The lowest energy per electron in the attractive Hubbard model on the square lattice with flux π

Spin-½ electrons move on an infinite two-dimensional lattice with sites A and B in each cell. Each cell's bonds, with the far end's cell offset in brackets, are of two types:
  α: A–B, B–A(1,0), with t = 1
  β: A–A(0,1), with t = 1; B–B(0,1), with t = −1
Each site has four bonds.

  H = −Σ_bonds t T_ij + Σ_sites U d_i,

with T_ij = Σ_σ (c†_iσ c_jσ + h.c.), n_i = n_i↑ + n_i↓ and d_i = n_i↑ n_i↓. Here U = −8. What is the least x = x_c for which H + xN ≥ 0 at every electron number N? Then −x_c is the infimum of the energy per electron.

Bounds are rounded outwards (lower ones down, upper ones up), and Lanczos's values of Δ up; a tiny safety margin can shift even round values. Percentages come from the printed bounds.

A lower bound on x_c. A pair of energy Δ shows that x_c ≥ −Δ/2. At wave vector k the one-electron levels solve ε² − 4 − 2 cos k₁ − 2 cos 2k₂ = 0. Apply c†_A↑ c†_A↓ + c†_B↑ c†_B↓, summed over the cells R with phase exp(ik·R) at k = (0, 0), to the empty lattice. Lanczos's recursion from this state has the diagonal elements −8, 0, 0, 0, 0 and squared couplings 16, 4, 12, 20/3. Two vectors give Δ = −4 − √(16 + 16) ≤ −9.6568, and further ones −9.7190, −9.7283 and −9.7291.
A larger basis has every configuration, up to translation, that H reaches in a few steps from a pair within one site. With 122 of them, the lowest Δ is about −9.729 at k = (0, 0), −9.048 at (0, π), −9.626 at (π/2, 0), −8.987 at (2π/3, 2π/3), −9.380 at (π, 0), −8.966 at (π, π/2) and −8.550 at (π, π). At k = (0, 0) the proved bounds are:
steps | configurations | x_c is at least
1 | 10 | 4.8284
2 | 26 | 4.8595
3 | 50 | 4.8641
4 | 82 | 4.8645
6 | 170 | 4.8646
Going on to 626 configurations adds nothing at this precision.
One electron at k = (0, 0) has energy at most −2.8284, so x_c ≥ 2.8284, which is no better.

An upper bound. Spread the terms of one cell of H + xN over equivalent places in a cluster operator h, or in several (I, II, …). The whole is then a positive sum of symmetric copies of these, so if the empty state is lowest in each, it is an exact ground state. The table has the least x for which this was proved, with each type of term's total shared equally and with the shares optimized. In equal sharing, each of several clusters counts once for every symmetric copy that it has per cell. All sites are equivalent. Symmetries may change signs of c, so within a type a hopping on a bond of opposite t counts with a minus sign. Sites are named by position, so B10 is site B of cell (1,0).
row | sites | bonds | equal weights | optimized | excess over 4.8646 | seconds
(a) | A00 B00; A00 A01 | 1α; 1β | 6.473 | 6.473 | 33% | <0.1
(b) | A00 B00 A01 | 1α 1β | 6.380 | 6.001 | 23% | <0.1
(c) | A00 B00 A01 B01 | 2α 2β | 5.465 | 5.465 | 12% | <0.1
(d) | A00 B00 B01 A10 | 2α 1β | 6.973 | 5.759 | 18% | <0.1
(e) | A00 B00 A01 B01 A02 | 2α 3β | 5.740 | 5.363 | 10% | 0.1
(f) | B00 A01 B01 B02 A11 | 2α 2β | 6.851 | 5.562 | 14% | <0.1
(g) | A00 B00 A01 B01 A02 B02 | 3α 4β | 5.404 | 5.269 | 8.3% | 0.3
(h) | A00 B00 A01 B01 B02 A11 | 3α 3β | 6.023 | 5.266 | 8.3% | 0.5
(i) | A00 B00 A01 B01 A02 B02 A11 | 4α 4β | 5.660 | 5.163 | 6.1% | 1
(j) | B00 A01 B01 A02 B02 B03 A11 A12 | 4α 5β | 5.845 | 5.119 | 5.2% | 4

Row (a), with sites numbered from 1 as listed, has bonds α 12 in I and β 12 in II. At x = 6.48, take
  h on I = −2 T_12 − 8(d_1 + d_2)/2 + 6.48(n_1 + n_2)/2.
  h on II = −2 T_12 − 8(d_1 + d_2)/2 + 6.48(n_1 + n_2)/2.
With 1, 2, … electrons the lowest levels are all positive: about 1.24, 0.008, 3.72, 4.96 on I; 1.24, 0.008, 3.72, 4.96 on II. So x_c ≤ 6.48. The table's 6.473 has a separate certificate, not shown, with less rounded coefficients.

Row (b) has bonds α 12, β 13. At x = 6.01, take
  h = −2 T_12 − 2 T_13 − 12 d_1 − 2 d_2 − 2 d_3 + 8.006 n_1 + 2.007 n_2 + 2.007 n_3.
The levels are all positive: about 0.88, 0.01, 1.51, 1.77, 6.57, 8.04. So x_c ≤ 6.01. The table's 6.001 has a separate certificate.

Row (e) has bonds α 12 34, β 13 24 35. At x = 5.37, take
  h = −0.625 T_12 − 1.375 T_34 − 1.032 T_13 + 0.519 T_24 − 0.449 T_35 − 3.902 d_1 + 0.215 d_2 − 8.362 d_3 − 4.078 d_4 + 0.127 d_5 + 2.519 n_1 + 0.332 n_2 + 5.11 n_3 + 2.725 n_4 + 0.054 n_5.
The levels are all positive: about 0.003, 0.006, 0.05, 0.10, 0.25, 0.45, 1.52, 2.39, 4.63, 5.48. So x_c ≤ 5.37. The table's 5.363 has a separate certificate.

Row (g) has bonds α 12 34 56, β 13 24 35 46. At x = 5.27, take
  h = −0.608(T_12 + T_56)/2 − 1.392 T_34 − 0.999(T_13 + T_35)/2 + 1.001(T_24 + T_46)/2 − 1.784(d_1 + d_5)/2 − 1.786(d_2 + d_6)/2 − 6.205 d_3 − 6.225 d_4 + 1.39(n_1 + n_5)/2 + 1.391(n_2 + n_6)/2 + 3.875 n_3 + 3.884 n_4.
The levels are all positive: about 0.29, 0.001, 0.34, 0.08, 0.40, 0.22, 0.84, 1.07, 1.94, 2.23, 4.85, 5.08. So x_c ≤ 5.27. The table's 5.269 has a separate certificate.

Row (j) is best, and equal weights reach only 5.404. Result: 4.8646 ≤ x_c ≤ 5.119. So no larger complex can lie more than 0.2544 per electron below the best of the trial states. The upper bound comes from row (j), by a separate certificate that is not shown.